Sums of squares for the ANNNI chain

Each site n ∈ ℤ has a spin ½, with Pauli matrices Xₙ, Yₙ, Zₙ, and

H = Σₙ [−XₙXₙ₊₁ + XₙXₙ₊₂ − 1.5 Zₙ].

Bound the ground-state energy per site, e, by writing H as a constant plus squares.

Bounds are rounded outwards (lower ones down, upper ones up), but values after ≈ are rounded to the nearest. Gaps come from the printed numbers, unless stated otherwise.

Term by term, e ≥ −3.5. Anticommuting terms do better: (−X₁X₂ − 1.5Z₁)² = 3.25, which leaves X₁X₃, so e ≥ −√3.25 − 1 ≥ −2.803.

A square A†A has a nonnegative mean, and a Pauli string's lies in [−1, 1]. Write ≃ for equality once summed over translates.
A = 11X₁ + 9iY₁ − 4X₂ + 6X₃ has A†A = 254 − 198Z₁ − 88X₁X₂ − 48X₂X₃ + 132X₁X₃ ≃ 254 − 198Z₁ − 136X₁X₂ + 132X₁X₃.
The summand of H is then ≃ (1/136) A†A − 127/68 − (3/68) Z₁ + (1/34) X₁X₃, so e ≥ −127/68 − 3/68 − 1/34 = −33/17 ≈ −1.9412.

A better choice:
B = 11 − 6Z₃ − 4X₂X₃ + X₃X₄ + 12X₁X₃ + 8iY₁X₃ has B†B = 382 − 192Z₁ − 132Z₃ − 96X₁X₂ − 88X₂X₃ + 22X₃X₄ + 264X₁X₃ + 96Y₁Y₃ − 8X₂X₄ + 24X₁X₄ ≃ 382 − 324Z₁ − 162X₁X₂ + 256X₁X₃ + 96Y₁Y₃ + 24X₁X₄.
C = 11 − 9Z₃ − 2X₂X₃ − 4X₃X₄ − 3Y₁Y₃ + 4X₃X₅ has C†C = 247 − 198Z₃ − 44X₂X₃ − 88X₃X₄ − 32X₄X₅ − 66Y₁Y₃ + 16X₂X₄ + 88X₃X₅ − 16X₂X₅ ≃ 247 − 198Z₁ − 164X₁X₂ + 104X₁X₃ − 66Y₁Y₃ − 16X₁X₄.
The summand of H is then ≃ 0.00245 B†B + 0.00357 C†C − 1.81769 + 0.00066 Z₁ − 0.01762 X₁X₂ + 0.00152 X₁X₃ + 0.00042 Y₁Y₃ − 0.00168 X₁X₄, so e ≥ −1.83959, after subtracting the sizes of the leftover strings.

A better choice:
D = 9 − 8Z₃ − X₂X₃ − 3X₃X₄ − 3Y₁Y₃ + Z₁Z₃ + 3X₃X₅ has D†D = 174 − 16Z₁ − 144Z₃ − 18X₂X₃ − 54X₃X₄ − 18X₄X₅ + 6X₁X₃ − 54Y₁Y₃ + 18Z₁Z₃ + 6X₂X₄ + 54X₃X₅ − 6X₂X₅ ≃ 174 − 160Z₁ − 90X₁X₂ + 66X₁X₃ − 54Y₁Y₃ + 18Z₁Z₃ − 6X₁X₄.
E = 11 − 6X₁X₂ − 6X₂X₃ + 11X₁X₃ + 9Y₁Y₃ − 8Z₁Z₃ has E†E = 459 − 264X₁X₂ − 264X₂X₃ + 458X₁X₃ + 374Y₁Y₃ − 374Z₁Z₃ ≃ 459 − 528X₁X₂ + 458X₁X₃ + 374Y₁Y₃ − 374Z₁Z₃.
F = 7 − 6Z₃ − 2X₂X₃ + X₃X₄ + 9X₁X₃ + 8iY₁X₃ − 3Y₁Y₃ + 3Z₁Z₃ has F†F = 253 − 180Z₁ − 132Z₃ − 36X₁X₂ − 28X₂X₃ + 14X₃X₄ + 144X₁X₃ + 96Z₁Z₃ − 4X₂X₄ + 18X₁X₄ ≃ 253 − 312Z₁ − 50X₁X₂ + 140X₁X₃ + 96Z₁Z₃ + 18X₁X₄.
The summand of H is then ≃ 0.0054 D†D + 0.00078 E†E + 0.00204 F†F − 1.81374 + 0.00048 Z₁ − 0.00016 X₁X₂ + 0.00076 X₁X₃ − 0.00012 Y₁Y₃ − 0.00132 Z₁Z₃ − 0.00432 X₁X₄, so e ≥ −1.8209, after subtracting the sizes of the leftover strings.

Matrix-product states of bond dimension χ give e ≤ −1.668 (χ = 2), −1.7432 (χ = 4) and −1.7435 (χ = 8 to 32). From its unrounded means, the best has ⟨D†D⟩ = 5.32, ⟨E†E⟩ = 28 and ⟨F†F⟩ = 9.76. With their weights these contribute 0.0287 + 0.0218 + 0.0199 = 0.0704 to its excess of about 0.0774 over −1.8209, and the leftover strings the rest. The best product state found has −1.5847, which puts the correlation energy at about 0.1588. Gaps to −1.7435 below are fractions of that.

A semidefinite program finds the best squares built from all strings, of limited length, in a window of sites, with leftover terms of H bounded by their size:

most factors | most sites spanned | window | strings | e ≥ | gap | time
1 | 1 | 4 | 13 | −1.847 | 65% | 0.01 s
1 | 1 | 12 | 37 | −1.777 | 21% | 0.02 s
2 | 2 | 4 | 40 | −1.836 | 58% | 0.02 s
2 | 2 | 10 | 112 | −1.765 | 14% | 0.09 s
2 | 3 | 6 | 100 | −1.768 | 15% | 0.08 s
3 | 3 | 4 | 112 | −1.826 | 52% | 0.06 s
3 | 3 | 6 | 208 | −1.766 | 14% | 0.5 s
2 | 3 | 10 | 184 | −1.7510 | 4.7% | 0.4 s
3 | 3 | 8 | 304 | −1.754 | 6.6% | 3 s
3 | 4 | 6 | 397 | −1.766 | 14% | 3 s

So −1.7510 ≤ e ≤ −1.7435. The lower bound comes from the row (2, 3, 10), by a separate certificate that is not printed. The row (2, 3, 10) falls from −1.7510 to −1.757 when the squares may not use Xₙ anywhere, −1.756 without Yₙ, −1.7530 without XₙXₙ₊₁, −1.7530 without XₙXₙ₊₂, −1.7514 without XₙYₙ₊₁, −1.7514 without YₙXₙ₊₁ and −1.7512 without the identity. Dropping Zₙ alone widens its unrounded gap by under 2%. Other strings, which it uses no more than these, were not tested.

uncertified mean | best row's optimum | trial state
XₙXₙ₊₁ | 0.148 | 0.146
XₙXₙ₊₂ | −0.325 | −0.295
Zₙ | 0.852 | 0.869
YₙYₙ₊₂ | 0.236 | 0.238
ZₙZₙ₊₂ | 0.800 | 0.824
XₙXₙ₊₃ | −0.188 | −0.151